Klein–Gordon levels of a kaon bound to a uniformly charged Zr nucleus, from both sides

In the continuum in three dimensions (ħ = c = 1, unit mass), (E − V)²ψ = (1 − ∇²)ψ with V = −0.292(3 − r²/196)/28 for r < 14 and −0.292/r beyond. This models a fixed nucleus with Z = 40, with rounded parameters and no other forces, and mc² is taken as 493.7 MeV. Bound the lowest positive E for ℓ = 0, ℓ = 1 and ℓ = 2. Errors are relative to the binding energy 1 − E.

Bounds are rounded outwards (lower ones down, upper ones up). Errors come from the printed numbers.

In each sector, and for any φ(r), completing a square gives 1 − ∇² ≥ M = 1 + φ′ + (2ℓ + 2)φ/r − φ². A solution needs (E − V)² ≥ M somewhere, and V ≤ 0, so E ≥ inf L with L = V + √M. From above, a trial energy E < 1 is at or above the level once ⟨(E − V)²⟩ ≥ 1 + ⟨p²⟩ in some state, so any reduced radial function u gives E ≤ ⟨V⟩ + √(1 + ⟨p²⟩ − ⟨V²⟩ + ⟨V⟩²). From a simple start, and with coefficients from convex optimization, each step adds the term that does best and can be rounded and proved in interval arithmetic, with near ties going to the shorter formula. A few of the others, picked by rank, are compared with it, using unrounded and uncertified optima. The tables give L at a few radii, the lower bound's error, and the time to round and prove it. Errors are measured from the middle of a validated node count's interval.

Take ℓ = 0. As V ≥ −0.292/r, N = ½ + √(0.25 − 0.085264) ≈ 0.905877 gives E ≥ N/√(N² + 0.085264) ≥ 0.9517 (188%).
1. With φ = 0.1, M = 0.2/r + 0.99 and L ≥ 0.979, tightest at r ≈ 9.8.
2. Adding r e^(−0.2r) removes 76% of the error. That gain would be 95% as large with r/√(400 + r²) and 36% with r/√(2500 + r²). With φ = 0.17 − 0.049r e^(−0.2r), M = 0.34/r + 0.9711 − 0.147e^(−0.2r) + 0.02646r e^(−0.2r) − 0.002401r²e^(−0.4r) and L ≥ 0.98223, tightest at r ≈ 6.9 and 29.
3. Adding r/√(25 + r²) removes 69% of the error. That gain would be 91% as large with e^(−0.2r) and 37% with 1/(0.5 + r). With φ = 0.04 − 0.043r e^(−0.2r) + 0.126r/√(25 + r²), φ′ + 2φ/r = 0.08/r + 0.0086(r − 15)e^(−0.2r) + 0.126(75 + 2r²)/(25 + r²)^(3/2) and L ≥ 0.98292, tightest at r ≈ 12 and 29.
4. Adding r/(25 + r²) removes 36% of the error. That gain would be 76% as large with r e^(−0.5r) and 15% with 1/(0.5 + r). With φ = 0.024 − 0.056r e^(−0.2r) + 0.1294r/√(25 + r²) + 0.36r/(25 + r²), φ′ + 2φ/r = 0.048/r + 0.0112(r − 15)e^(−0.2r) + 0.1294(75 + 2r²)/(25 + r²)^(3/2) + 0.36(75 + r²)/(25 + r²)² and L ≥ 0.98303, tightest at r ≈ 5.7, 11 and 27.
A node count gives 0.98322808 < E < 0.98322809.
step | L(3) | L(6.7) | L(12) | L(18) | L(30) | error | time
1 | 0.9971 | 0.9810 | 0.9797 | 0.9843 | 0.9886 | 25% | 20 ms
2 | 0.98940 | 0.98223 | 0.98239 | 0.98298 | 0.98225 | 6.0% | 70 ms
3 | 0.98309 | 0.98327 | 0.98293 | 0.98350 | 0.98296 | 1.8% | 0.1 s
4 | 0.98319 | 0.98306 | 0.98306 | 0.98358 | 0.98310 | 1.2% | 0.2 s
u = r e^(−0.11r) has ⟨p²⟩ = 0.0121, ⟨V⟩ ≈ −0.022005 and ⟨V²⟩ ≈ 0.000529, so the root is about 1.006010 and E ≤ 0.98401 (4.7%). u = r e^(−0.209√(r² + 400)) has ⟨p²⟩ ≈ 0.01209841, ⟨V⟩ ≈ −0.02278146 and ⟨V²⟩ ≈ 0.00055087, so the root is about 1.00601518 and E ≤ 0.9832338 (0.034%). The Schrödinger level, near 0.9832622 with its rest mass, is too high by about 0.20%.

Take ℓ = 1. As V ≥ −0.292/r, N = ½ + √(2.25 − 0.085264) ≈ 1.97130 gives E ≥ N/√(N² + 0.085264) ≥ 0.98920 (17%).
1. With φ = 0.14, M = 0.56/r + 0.9804 and L ≥ 0.98928, tightest at r ≈ 14.
2. Adding r/(400 + r²) removes 60% of the error. That gain would be 99% as large with r e^(−0.2r). The constant drops out. With φ = 4.8r/(400 + r²), M = 1 + 24/(400 + r²) − 32.64r²/(400 + r²)² and L ≥ 0.99017, tightest at r ≈ 13 and 21.
3. Adding r/√(10000 + r²) removes 47% of the error. That gain would be 98% as large with r/(10000 + r²). With φ = 4r/(400 + r²) + 0.13r/√(10000 + r²), M = 1 + 0.65/√(10000 + r²) + 20/(400 + r²) − 0.0169r²/(10000 + r²) − 1.04r²/((400 + r²)√(10000 + r²)) − 24r²/(400 + r²)² − 0.13r²/(10000 + r²)^(3/2) and L ≥ 0.99045, tightest at r ≈ 13 and 27.
A node count gives 0.99076906 < E < 0.99076907.
step | L(6) | L(12) | L(19) | L(29) | L(50) | error | time
1 | 1.00684 | 0.98982 | 0.98956 | 0.98979 | 0.98995 | 16% | 20 ms
2 | 0.99477 | 0.99040 | 0.99021 | 0.99069 | 0.99345 | 6.5% | 50 ms
3 | 0.99381 | 0.99055 | 0.99073 | 0.99047 | 0.99113 | 3.5% | 0.1 s
u = r² e^(−0.11r) has ⟨p²⟩ = 0.0121, ⟨V⟩ ≈ −0.015069 and ⟨V²⟩ ≈ 0.000265, so the root is about 1.006013 and E ≤ 0.99095 (2.0%). u = r^2.59 e^(−0.149r) has ⟨p²⟩ ≈ 0.01351394, ⟨V⟩ ≈ −0.01594214 and ⟨V²⟩ ≈ 0.00028745, so the root is about 1.00671776 and E ≤ 0.9907757 (0.072%).

Take ℓ = 2. As V ≥ −0.292/r, N = ½ + √(6.25 − 0.085264) ≈ 2.98289 gives E ≥ N/√(N² + 0.085264) ≥ 0.995242 (0.85%).
1. With φ = 0.0979, M = 0.5874/r + 0.99041559 and L ≥ 0.995196, tightest at r ≈ 14 and ∞.
2. Adding r/(25 + r²) removes 52% of the error. That gain would be 99.6% as large with r/(2 + r). With φ = 0.0974 + 0.02r/(25 + r²), M = 0.5844/r + 0.99051324 + 0.14/(25 + r²) − 0.003896r/(25 + r²) − 0.0404r²/(25 + r²)² and L ≥ 0.995241, tightest at r ≈ 45.
A node count gives 0.995281989 < E < 0.995281990.
step | L(10) | L(23) | L(35) | L(50) | L(80) | error | time
1 | 0.998318 | 0.995250 | 0.995250 | 0.995241 | 0.995228 | 1.8% | 20 ms
2 | 0.998488 | 0.995244 | 0.995242 | 0.995241 | 0.995242 | 0.87% | 80 ms
u = r³ e^(−0.096r) has ⟨p²⟩ = 0.009216, ⟨V⟩ ≈ −0.00930276 and ⟨V²⟩ ≈ 0.00010212, so the root is about 1.00458968 and E ≤ 0.9952870 (0.11%). u = r³ e^(−0.0993√(r² + 64)) has ⟨p²⟩ ≈ 0.009195299, ⟨V⟩ ≈ −0.009296943 and ⟨V²⟩ ≈ 0.000101036, so the root is about 1.004579861 and E ≤ 0.99528292 (0.020%).

Without the node counts, the best bounds above put the steps from one of these levels to the next between 3.56 and 3.83 MeV, and between 2.20 and 2.39 MeV.